Temple and Schur bounds for Cu₄ as a butterfly

All 4 sites are Cu²⁺ (s = 1/2). H = Σ J Sᵢ·Sⱼ over 5 bonds (model values, cm⁻¹):
J = 50 on 1–3, 2–3
J = 40 on 1–4, 2–4
J = −11 on 1–2
Bound E(S), the lowest energy of total spin S, and find the ground state's spin.

Bounds are rounded outwards (lower ones down, upper ones up), and the terms of Schur's sum are rounded up. Errors and differences come from the printed numbers.

With S(…) summing spins, H is H₀ = −11 S₁·S₂ + 40 S(1,2)·S(3,4) plus V = 10 S₁·S₃ + 10 S₂·S₃. If S(1,2) and S(3,4) have spins a and b, H₀ has Kambe's levels ε = −25.5 a(a+1) − 20 b(b+1) + 20 S(S+1) + 8.25. Piece by piece,
  10 S₃·S(1,2) ≥ −10×(1/2)×(1 + 1) = −10
So V ≥ −10.

By Weyl, a sector's nth level is at least its nth ε − 10; ρ is this bound for n = 2. Its first Kambe state has ⟨H⟩ = η ≥ E, where each bond of V adds J × projection factors × the dot product of the groups it joins. V's squared elements w to other states follow from 6j symbols, and only nonzero ones are listed. Temple gives E ≥ η − Σw/(ρ − η) if η < ρ. The Schur complement gives E ≥ L if L < ρ and Σ w/(ε − 10 − L) ≤ η − L.

S = 1, 3 multiplets: (a, b) = (1, 1) at ε = −42.75, (1, 0) at −2.75, (0, 1) at 8.25.
  η = −42.75 + 10×(1/2)×(1/2)×(−1) + 10×(1/2)×(1/2)×(−1) = −47.75, and ρ = −12.75.
  To (1, 0) at −2.75: w = (10 + 10)²×1/8 = 50
  Temple: E ≥ −47.75 − 50/35 ≥ −49.18.
  Schur: L = −49.13 works, as 50/36.38 ≤ 1.375 ≤ 1.38.

S = 0, 2 multiplets: (a, b) = (1, 1) at ε = −82.75, (0, 0) at 8.25.
  η = −82.75 + 10×(1/2)×(1/2)×(−2) + 10×(1/2)×(1/2)×(−2) = −92.75, and ρ = −1.75.
  Every w vanishes, so E = η.

Diagonalization certifies −48.83496 ≤ E(1) ≤ −48.83495. Errors from that upper end, relative to η − E ≈ −47.75 + 48.83495 = 1.08495, with Schur and Ritz keeping the lowest Kambe states exactly:
  Weyl: ≥ −52.75 (361%)
  Temple: ≥ −49.18 (32%)
  1 state: ≥ −49.13 (27%), ≤ −47.75 (100%)
  2 states: ≥ −48.83496 (<0.01%), ≤ −48.83495 (<0.01%)
Second-order perturbation theory, −47.75 − 50/40 ≈ −49.00, is too low by 15% of η − E.

For other spins Weyl gives E(2) ≥ 27.25 from (1, 1). So S = 0 is lowest, by between −48.83496 + 92.75 = 43.91504 and −48.83495 + 92.75 = 43.91505 cm⁻¹.